The saturation field of the spin-½ Heisenberg bond-alternating chain with four-spin exchange

Each cell n ∈ ℤ has spins aₙ and bₙ of length ½ (ħ = 1), and

H = H₀ − h Sᶻ_total, with H₀ = Σₙ [aₙ·bₙ + 2 bₙ·aₙ₊₁ − 2 [(aₙ·bₙ)(aₙ₊₁·bₙ₊₁) + (bₙ·aₙ₊₁)(bₙ₊₁·aₙ₊₂)]].

Bracket h_sat, the least h at which the polarized state is a ground state.

Bounds, and their ratios to the one-magnon threshold h₁, are rounded outwards (lower ones down, upper ones up). Those ratios and the excesses come from the printed numbers.

The polarized state has ⟨H₀⟩ = 1/4 + 2 × 1/4 − 2 × 2 × 1/16 = 0.5 per cell. A magnon (one spin lowered by a step) of momentum k costs an eigenvalue of h + T, where the Hermitian matrix T has

T_aa = −0.5, T_bb = −0.5, T_ab = 0.5 e^(−ik).

At every k, det(h + T) = h(h − 1). The largest root in h is the same at every k (a flat band). Below it a magnon lowers the energy, so h_sat ≥ h₁ = 1.

N magnons that change H₀ by E prove h_sat ≥ −E/N. On Bloch sums of the magnon pairs a₁b₁, a₁a₂, b₁b₂ and b₁a₃ with momentum 0, H₀ changes by [[−1.5, 1, 1, −0.5], [1, −2, −1, 1], [1, −1, −2, 1], [−0.5, 1, 1, −1.5]], with lowest level at most −4.5615, so h_sat ≥ 2.2807, above h₁. Each row below limits the span from the first magnon to the last, in sites ordered a₁, b₁, a₂, …, which cramps the larger N.

N | greatest span | states | momentum | mean span | h_sat ≥ | above h₁?
2 | 48 | 96 | 0 | 2.0 | 2.3831 | yes
3 | 24 | 552 | 0 | 4.2 | 2.6102 | yes
4 | 16 | 1120 | 0 | 6.4 | 2.7577 | yes
5 | 12 | 990 | 0 | 8.5 | 2.8432 | yes
6 | 12 | 1584 | 0 | 10.4 | 2.8901 | yes

The six magnons favour b₁b₂b₃a₅a₆a₇ (2.9%), b₁b₂b₃b₄a₆a₇ (2.8%) and b₁b₂a₄a₅a₆a₇ (2.8%), with the rest spread over other configurations. A matrix-product state of bond dimension 16 has ⟨H₀⟩ ≤ −2.52318 and ⟨Sᶻ⟩ ≥ 0.05113 per cell, which gives h_sat ≥ (0.5 + 2.52318)/(1 − 0.05113) ≥ 3.1860.

From above, H is the sum of the translates of

K = (1/2) (a₁·b₁ + a₂·b₂) + b₁·a₂ + b₂·a₃ − 2 [(a₁·b₁)(a₂·b₂) + (b₁·a₂)(b₂·a₃)] − h[(1/3) (aᶻ₁ + aᶻ₂ + aᶻ₃) + (1/2) (bᶻ₁ + bᶻ₂)],

whose polarized state lies below all its states with 1, 2, 3 and 4 magnons beyond h ≈ 1.250, 3.952, 2.957 and 0.317 respectively (no larger number needs more than the highest of these), so h_sat ≤ 3.952. Longer runs of sites, and added terms that cancel between translates, give these upper bounds:

best cluster tried of each length | equal shares | best terms added | excess over 3.1860 | time
a₁…a₃ | 3.952 | 3.452 | 8.3% | 0.06 s
b₁…a₄ | 3.861 | 3.333 | 4.6% | 0.07 s
a₁…a₄ | 3.699 | 3.270 | 2.6% | 0.2 s
b₁…a₅ | 3.545 | 3.241 | 1.7% | 0.4 s
a₁…a₅ | 3.577 | 3.221 | 1.1% | 3 s

So 3.1860 ≤ h_sat ≤ 3.221, which is 3.1 to 3.3 times h₁. The lower bound comes from the matrix-product state, and the upper from the row a₁…a₅, by separate certificates that are not printed.

With coupling g on (aₙ·bₙ)(aₙ₊₁·bₙ₊₁) + (bₙ·aₙ₊₁)(bₙ₊₁·aₙ₊₂), and 2, 3 and 4 magnons kept within spans of only 32, 16 and 10 sites, which can understate or hide their binding:

g | h₁ | reached at | from 2 to 4 magnons | best upper bound on b₁…a₅
−0.5 | 2.5 | k = 0 | 2.6136 (N = 3) | 2.7114
−1 | 2 | k = 0 | 2.6210 (N = 4) | 2.8353
−3 | 0.5 | k = π | 2.9300 (N = 4) | 3.6948